Casimir bounds for a Heisenberg magnet on a graph of six sites and nine bonds

Site i has spin sᵢ and spin vector Sᵢ (ħ = 1). Enclose the lowest eigenvalue E₀ of
  (a) H = S₁·S₂ + 2S₁·S₃ + S₂·S₃ + S₂·S₄ + S₂·S₅ + S₂·S₆ + 2S₃·S₄ + 2S₃·S₅ + 2S₃·S₆, with all spins 1/2
  (b) H = 3S₁·S₂ − S₁·S₃ + 2S₂·S₃ + 3S₂·S₄ − S₂·S₅ − S₂·S₆ − S₃·S₄ + 3S₃·S₅ + 3S₃·S₆, with spin 3/2 on sites 1, 4, 5 and 6; 1/2 on sites 2 and 3
  (c) H = 2S₁·S₂ + 2S₁·S₃ + S₂·S₃ + 2S₂·S₄ + 2S₂·S₅ + 2S₂·S₆ + 2S₃·S₄ + 2S₃·S₅ + 2S₃·S₆, with all spins 1

Bounds are rounded outwards (lower ones down, upper ones up). Percentages come from the rounded numbers as printed.

(a) Giving each term its own lowest eigenvalue, E₀ ≥ −39/4. Larger blocks can do better, and the addition of angular momenta solves some of them.

If the spins of two groups of sites add up to p ≥ q, the scalar product of their spin vectors is at least −q(p + 1). Allowing stars (a site with some of its neighbours), write H as the sum of the left sides in
  S₂·(S₁ + S₄ + S₅ + S₆) ≥ −(1/2)·3 = −3/2
  S₃·(S₁ + S₄ + S₅ + S₆) ≥ −3/2
  S₃·(S₁ + S₂ + S₄ + S₅ + S₆) ≥ −(1/2)·(7/2) = −7/4
The shared terms add up: 1 + 1 = 2 for S₁·S₃, S₃·S₄, S₃·S₅, S₃·S₆. So E₀ ≥ −19/4 = −4.75.

Over all pairs of a group with total spin S, Σ Sᵢ·Sⱼ = [S(S+1) − Σ sᵢ(sᵢ+1)]/2. Allowing fully connected groups, write H as the sum of the left sides in
  (3/4)S₂·(S₁ + S₄ + S₅ + S₆) ≥ −(3/4)·(1/2)·3 = −9/8
  (7/4)S₃·(S₁ + S₄ + S₅ + S₆) ≥ −(7/4)·(1/2)·3 = −21/8
  (1/4)[S₁·S₂ + S₁·S₃ + S₂·S₃] ≥ (1/4)(3/4 − 3·(3/4))/2 = −3/16
  (1/4)[S₂·S₃ + S₂·S₄ + S₃·S₄] ≥ −3/16
  (1/4)[S₂·S₃ + S₂·S₅ + S₃·S₅] ≥ −3/16
  (1/4)[S₂·S₃ + S₂·S₆ + S₃·S₆] ≥ −3/16
Here 3/4 + 1/4 = 1 for S₁·S₂, S₂·S₄, S₂·S₅, S₂·S₆; 7/4 + 1/4 = 2 for S₁·S₃, S₃·S₄, S₃·S₅, S₃·S₆; 1/4 + 1/4 + 1/4 + 1/4 = 1 for S₂·S₃. So E₀ ≥ −9/2 = −4.5. Allowing bipartite blocks (two groups with every bond between them) gains nothing.

For an upper bound, take the state with
  S₁ + S₄ + S₅ + S₆ (spin 2) and S₂ + S₃ (spin 1) coupled to spin 1 up, with scalar product −3 and ⟨S₁ᶻ⟩ = ⟨S₄ᶻ⟩ = ⟨S₅ᶻ⟩ = ⟨S₆ᶻ⟩ = 3/8, ⟨S₂ᶻ⟩ = ⟨S₃ᶻ⟩ = −1/4
In a group of sites at its largest spin p, Sᵢ acts as sᵢ/p times the group's spin, and an inner bond gives sᵢsⱼ. The moments follow from a rule: if spins p and q are coupled to total spin S with Sᶻ = S, the first has the mean z component [S(S+1) + p(p+1) − q(q+1)]/(2S + 2). This gives ⟨H⟩ = −3/8 + 2·(−3/8) + 1/4 − 3/8 − 3/8 − 3/8 + 2·(−3/8) + 2·(−3/8) + 2·(−3/8) = −17/4 = −4.25.

Hence −4.5 ≤ E₀ ≤ −4.25, a gap of 5.9% of the trial energy's depth below the spectrum's mean (at 0). Numerically (uncertified) E₀ ≈ −4.2500, so the lower bound has all of the slack.

(b) Term by term, E₀ ≥ −39/2.

Allowing stars, write H as the sum of the left sides in
  −S₁·S₃ ≥ −3/4
  −S₂·S₅ ≥ −3/4
  −S₂·S₆ ≥ −3/4
  −S₃·S₄ ≥ −3/4
  S₂·(S₁ + S₄) ≥ −(1/2)·4 = −2
  2S₂·(S₁ + S₃ + S₄) ≥ −2·(1/2)·(9/2) = −9/2
  3S₃·(S₅ + S₆) ≥ −3·(1/2)·4 = −6
Here 1 + 2 = 3 for S₁·S₂, S₂·S₄. So E₀ ≥ −31/2 = −15.5. Allowing fully connected groups gains nothing. Allowing bipartite blocks gains nothing.

For an upper bound, take the state with
  S₂ + S₅ + S₆ (spin 7/2) and S₁ + S₃ + S₄ (spin 7/2) coupled to spin 0, with scalar product −63/4
This gives ⟨H⟩ = 3·(−27/28) − 3/4 + 2·(−9/28) + 3·(−27/28) − 3/4 − 3/4 − 3/4 + 3·(−27/28) + 3·(−27/28) = −213/14 ≤ −15.2142.

Hence −15.5 ≤ E₀ ≤ −15.2142, a gap of 1.9% of the trial energy's depth below the spectrum's mean (at 0). Numerically E₀ ≈ −15.3564, so the lower bound has 50% of the slack.

(c) Term by term, E₀ ≥ −34.

Allowing stars, write H as the sum of the left sides in
  2S₂·(S₁ + S₄ + S₅ + S₆) ≥ −2·1·5 = −10
  S₃·(S₁ + S₄ + S₅ + S₆) ≥ −1·5 = −5
  S₃·(S₁ + S₂ + S₄ + S₅ + S₆) ≥ −1·6 = −6
Here 1 + 1 = 2 for S₁·S₃, S₃·S₄, S₃·S₅, S₃·S₆. So E₀ ≥ −21.

Allowing fully connected groups, write H as the sum of the left sides in
  (7/4)S₂·(S₁ + S₄ + S₅ + S₆) ≥ −(7/4)·1·5 = −35/4
  (7/4)S₃·(S₁ + S₄ + S₅ + S₆) ≥ −35/4
  (1/4)[S₁·S₂ + S₁·S₃ + S₂·S₃] ≥ (1/4)(0 − 3·2)/2 = −3/4
  (1/4)[S₂·S₃ + S₂·S₄ + S₃·S₄] ≥ −3/4
  (1/4)[S₂·S₃ + S₂·S₅ + S₃·S₅] ≥ −3/4
  (1/4)[S₂·S₃ + S₂·S₆ + S₃·S₆] ≥ −3/4
Here 7/4 + 1/4 = 2 for S₁·S₂, S₂·S₄, S₂·S₅, S₂·S₆, S₁·S₃, S₃·S₄, S₃·S₅, S₃·S₆; 1/4 + 1/4 + 1/4 + 1/4 = 1 for S₂·S₃. So E₀ ≥ −41/2 = −20.5. Allowing bipartite blocks gains nothing.

For an upper bound, take the state with
  S₁ + S₄ + S₅ + S₆ (spin 4) and S₂ + S₃ (spin 2) coupled to spin 2 up, with scalar product −10 and ⟨S₁ᶻ⟩ = ⟨S₄ᶻ⟩ = ⟨S₅ᶻ⟩ = ⟨S₆ᶻ⟩ = 5/6, ⟨S₂ᶻ⟩ = ⟨S₃ᶻ⟩ = −2/3
This gives ⟨H⟩ = 2·(−5/4) + 2·(−5/4) + 1 + 2·(−5/4) + 2·(−5/4) + 2·(−5/4) + 2·(−5/4) + 2·(−5/4) + 2·(−5/4) = −19.

Hence −20.5 ≤ E₀ ≤ −19, a gap of 7.9% of the trial energy's depth below the spectrum's mean (at 0). Numerically E₀ ≈ −19.0000, so the lower bound has all of the slack.